Certifying the spin gap of a nine-site piece of the square lattice in the extended Hubbard model

The sites, with one orbital each, lie on a square grid:

     1
 2   3   4   5
         6   7   8
             9

The nine nearest-neighbour bonds are 2–3–4–5, 6–7–8, 1–3, 4–6, 5–7 and 7–9. The Hamiltonian is H = −t Σ hᵢⱼ + U Σ nᵢ↑nᵢ↓ + V Σ (nᵢ − 1)(nⱼ − 1), where hᵢⱼ = Σσ (c†ᵢσ cⱼσ + h.c.) hops along a bond. Here t = 1, U = 4 and V = 2 on the bonds, so energies are in units of t.

For nine electrons in this finite lattice model, E(S) is the lowest energy with total spin S. Which spin lies lowest, and by how much?

Bounds are rounded outwards (lower ones down, upper ones up). Gaps and ratios come from the rounded numbers.

The one-electron levels are ±2.404, ±1.646, ±0.715 and 0 (three times), so nine free electrons leave an open shell, with three in the three orbitals at 0. That level is spanned by |1⟩ − |2⟩, |5⟩ − |6⟩ and |8⟩ − |9⟩. Sites 3, 5, 6, 8 and 9 form one sublattice, against four in the other, so Ovchinnikov's rule suggests S = 1/2. The table has the first four of the five possible spins.

S | multiplets | free electrons | E(S) ≤ (numerical eigenvector)
1/2 | 8,820 | −9.53 | −6.2524
3/2 | 5,760 | −9.53 | −6.2046
5/2 | 1,215 | −8.10 | −5.2699
7/2 | 80 | −4.81 | −3.0104

The trial states suggest Δ = E(3/2) − E(1/2) ≈ 0.0478, but a positive lower bound on Δ needs a lower bound on E(3/2) above −6.2524. We minimize ⟨H⟩ over moments for which ⟨A†B⟩ is a positive semidefinite matrix, and verify the dual solution in interval arithmetic. The sector enters as ⟨A†Z⟩ = 0 for Z = Σnᵢ − 9 and the total Sᶻ − S and S⁺, which annihilate a multiplet's top state. Moments are averaged over particle–hole conjugation and the eight permutations of the sites that preserve H. Rung 0 draws A and B from 1, cᵢσ, nᵢ, nᵢ↑nᵢ↓, cᵢ↑cᵢ↓ and the spins Sᵢ, and each later rung adds a family, all together with adjoints, spin-rotated images and i ↔ j.

rung | added | moments | seconds | E(1/2) ≥ | E(3/2) ≥ | Δ ≥ | Δ ≤
0 | – | 153 and 153 | 0.1 | −11.1966 | −11.1181 | −4.8657 | 4.9920
1 | nᵢ↓cᵢ↑ on the 9 sites | 204 and 204 | 0.1 | −10.2864 | −10.1598 | −3.9074 | 4.0818
2 | c†c and cc on all 36 pairs (the D, Q and G conditions) | 921 and 921 | 2.1 | −6.7035 | −6.4407 | −0.1883 | 0.4989
3 | Sᶻᵢcⱼ↑ + S⁻ᵢcⱼ↓ on the 9 bonds | 1017 and 1017 | 2.1 | −6.7023 | −6.4407 | −0.1883 | 0.4977
4 | nᵢcⱼ↑ on the 9 bonds | 1181 and 1181 | 3.1 | −6.5922 | −6.4183 | −0.1659 | 0.3876
5 | c†ⱼ↓cᵢ↑cᵢ↓ on the 9 bonds | 1398 and 1398 | 3.8 | −6.5396 | −6.3891 | −0.1367 | 0.3350
6 | Sᶻᵢcₖ↑ + S⁻ᵢcₖ↓ on the 12 pairs i, k two bonds apart | 1785 and 1785 | 6.7 | −6.4930 | −6.3697 | −0.1173 | 0.2884
7 | the spin-½ parts of c†cc, one factor per site, on the 14 connected triples | 3182 and 3182 | 34 | −6.3494 | −6.2744 | −0.0220 | 0.1448

No rung proves Δ > 0: the last leaves 0.0698 between the bounds on E(3/2), which is 1.5 times the expected gap. The differences of each rung's two lower bounds, 0.1266, 0.2628, 0.2616, 0.1739, 0.1505, 0.1233 and 0.0750 from rung 1 on, are only estimates. At rung 6, a rotation-invariant mixture with only ⟨S²⟩ ≥ 15/4 has 786 moments and gives E(3/2) ≥ −6.5032, a loss of 0.1335. Keeping Sᶻ = 3/2 but dropping the condition on S⁺ gives −6.3723, a loss of 0.0026.

Some uncertified moments at rung 7, beside the symmetry-averaged trial states', are:

moment | S = 1/2, optimum | S = 1/2, trial | S = 3/2, optimum | S = 3/2, trial
⟨Sᶻ₁⟩ | −0.099 | −0.106 | 0.274 | 0.279
⟨Sᶻ₃⟩ | 0.033 | 0.038 | −0.056 | −0.063
⟨Sᶻ₄⟩ | −0.060 | −0.069 | −0.071 | −0.089
⟨Sᶻ₅⟩ | 0.163 | 0.171 | 0.275 | 0.285
⟨Sᶻ₇⟩ | −0.069 | −0.074 | −0.089 | −0.098
⟨Sᶻ₈⟩ | 0.235 | 0.238 | 0.309 | 0.312
⟨h₁₃⟩ | 1.146 | 1.179 | 1.160 | 1.194
⟨h₃₄⟩ | 0.690 | 0.660 | 0.636 | 0.580
⟨h₄₅⟩ | 1.023 | 1.073 | 1.045 | 1.088
⟨h₅₇⟩ | 0.607 | 0.573 | 0.592 | 0.562
⟨h₇₈⟩ | 1.071 | 1.133 | 1.096 | 1.138
electrons per orbital at −1.646 | 1.883 | 1.901 | 1.885 | 1.891
electrons per orbital at −0.715 | 1.738 | 1.776 | 1.752 | 1.790
electrons per orbital at 0.000 | 1.000 | 1.000 | 1.000 | 1.000
electrons per orbital at 0.715 | 0.262 | 0.224 | 0.248 | 0.210
electrons per orbital at 1.646 | 0.117 | 0.099 | 0.115 | 0.109

For other values of V the first rungs give these lower bounds on Δ.

V | E(1/2) ≤ | E(3/2) ≤ | difference | rung 1 | rung 2 | rung 3 | rung 4 | rung 5 | rung 6
0 | −4.576 | −4.520 | 0.056 | −0.521 | −0.120 | −0.051 | −0.041 | −0.031 | −0.002
0.5 | −4.908 | −4.852 | 0.056 | −0.986 | −0.096 | −0.054 | −0.037 | −0.027 | −0.003
1 | −5.286 | −5.231 | 0.055 | −1.656 | −0.086 | −0.064 | −0.043 | −0.033 | −0.013
4 | −17.710 | −14.042 | 3.668 | −3.015 | 3.284 | 3.284 | 3.480 | 3.493 | 3.510